Heat-bath dynamics of a solid-on-solid interface between two walls

Each site of an infinite chain has a height from 0 to 2. There may be no step of size 2. A configuration's weight has a factor 1/2 for each step of size 1 and 2 for each site of height 0. At rate 1 each site is redrawn given all the others. Bound the generator's gap Δ in equilibrium.

All bounds are rounded outwards (lower ones down, upper ones up). The percentage width comes from the printed bounds.

Minus the generator is H = Σhᵢ, with projectors hᵢ = 1 − (conditional average over site i). In each context, with a dot for that site, the odds of 0:1:2 are
8:1:0 in 0·0
2:1:0 in 0·1 1·0
2:4:1 in 1·1
0:1:1 in 1·2 2·1
0:1:4 in 2·2
Elsewhere its value is forced.
The moves connect all fillings of 2 or more sites, so only constants are invariant.

Path coupling gives Δ ≥ κ if a one-site difference between two copies always heals faster, by κ, than it spreads. The same update rule extends to forbidden configurations, so the copies may pass through those. The difference heals at rate 1, and spreads at the total variation by which it shifts a neighbour's law. When the site beyond is 0, 1, 2, that is:
difference | either side | worst total
0/1 | 2/9, 8/21, 1/2 | 1
0/2 | 8/9, 2/3, 4/5 | 16/9
1/2 | 2/3, 5/14, 3/10 | 4/3
So κ = 1 − 16/9 = −7/9, which fails.

H² is H plus anticommutators, and only nearby ones can be negative. They obey {hᵢ,hⱼ} ≥ −c(hᵢ + hⱼ), with c the largest canonical correlation below 1 between the two sites, given the rest. The leading cases, one for each nonzero value:
context | joint weights | c²
0··0 | [[16,2,0], [2,1,0], [0,0,0]] | 12²/(18·3·18·3) = 4/81
0··1 | [[16,8,0], [2,4,1], [0,0,0]] | 34/189
0··2 | [[0,2,0], [0,1,1], [0,0,0]] | 2²/(2·2·3·1) = 1/3
1··1 | [[4,2,0], [2,4,1], [0,1,1]] | (36x − 1)(49x − 16) = 0, x = 16/49
1··2 | [[0,2,0], [0,4,4], [0,1,4]] | 1/4
2··2 | [[0,0,0], [0,1,1], [0,1,4]] | 3²/(2·5·2·5) = 9/100
So c ≤ 0.578: H² ≥ (1 − 2c)H has coefficient −0.156 and fails.

The transfer matrix on 0, 1, 2 is [[4,1,0], [2,2,1], [0,1,2]]/2. From 4x³ − 16x² + 17x − 4 = 0 its top eigenvalue is 2.407, with left vector (1, 0.4068, 0.1446) and right (1, 0.8136, 0.2892). Unrounded, these give P(00) = 0.605, P(01) = 0.123, P(10) = 0.123, P(11) = 0.100, P(12) = 0.018, P(21) = 0.018, P(22) = 0.013.

Upper bounds. A test function Σₓe^(ikx)uₓ gives Δ ≤ f/S, its Dirichlet form over its variance, per site. Below, [w] is 1 where the string w occurs and 0 elsewhere. For u = height at k = 0, f sums probability × rate × |change|² over one direction of each move that contributes: 0(1→0)0 0.0629 × 8/9 × 1; 0(1→0)1 0.0512 × 2/3 × 1; 1(1→0)0 0.0512 × 2/3 × 1; 1(1→0)1 0.0416 × 2/7 × 1; 1(2→0)1 0.0104 × 2/7 × 4; 1(2→1)1 0.0104 × 4/7 × 1; 1(2→1)2 0.00740 × 1/2 × 1; 2(2→1)1 0.00740 × 1/2 × 1; 2(2→1)2 0.00526 × 1/5 × 1. S is the Fourier sum of the covariances at all distances, and both come from unrounded values. The best few distinct bounds from each length of string, with k the best multiple of π/2 or π/3 for each u:
u | mean | covariance at distance 0, 1, … | k | S | f | Δ ≤
height | 0.302 | 0.272, 0.131, 0.0671 | 0 | 0.8149 | 0.1623 | 0.200
[0] | 0.728 | 0.198, 0.0747, 0.0353 | 0 | 0.493 | 0.139 | 0.282
[2] | 0.0305 | 0.0295, 0.0117, 0.00564 | 0 | 0.0764 | 0.0174 | 0.228
[0] − [1] | 0.487 | 0.732, 0.222, 0.0943 | 0 | 1.558 | 0.5613 | 0.361
[00] | 0.605 | 0.239, 0.137, 0.0516 | 0 | 0.716 | 0.292 | 0.408
[22] | 0.0127 | 0.0125, 0.00510, 0.00202 | 0 | 0.0308 | 0.0116 | 0.377
[000] | 0.503 | 0.250, 0.165, 0.0943 | 0 | 0.9094 | 0.4684 | 0.516
[222] | 0.00526 | 0.00523, 0.00216, 0.000880 | 0 | 0.0127 | 0.00711 | 0.560
Optimizing u on 2, 3, 4, 5, 6 sites (4, 10, 24, 58, 140 parameters, 0.09 s) gives Δ ≤ 0.160, 0.149, 0.145, 0.143, 0.143 at k = 0.

Lower bounds. Let εₘ be the least nonzero level of m consecutive terms with the worst fixed boundary. Terms more than 1 apart commute, so their products are ≥ 0, and ‖h‖ ≤ 1. Squaring the block and adding its translates, as Knabe did, then gives Δ ≥ (mεₘ − 1)/(m − 1), which no length below makes positive. Gosset and Mozgunov's weights j(m + 1 − j) on the terms give (28/27)(ε₆ − 3/28) at m = 6. A semidefinite program also finds a γ for which H² − γH splits into positive m-term pieces and positive distant products, so Δ ≥ γ.
m | largest matrix | εₘ ≥ | that boundary | Gosset–Mozgunov | unknowns in the program | γ | seconds
2 | 7 | 0.4226 | 0…2 | none | 9 | fails (≈ −0.14) | 0.02
3 | 17 | 0.2676 | 1…1 | none | 79 | 0.0242 | 0.05
4 | 41 | 0.1974 | 1…2 | none | 528 | 0.0792 | 0.2
5 | 99 | 0.1610 | 1…2 | 0.0198 | 3244 | 0.104 | 6
6 | 239 | 0.1381 | 2…2 | 0.0321 | – | not run | 0.09

So 0.104 ≤ Δ ≤ 0.143, a width of 27% of the upper bound.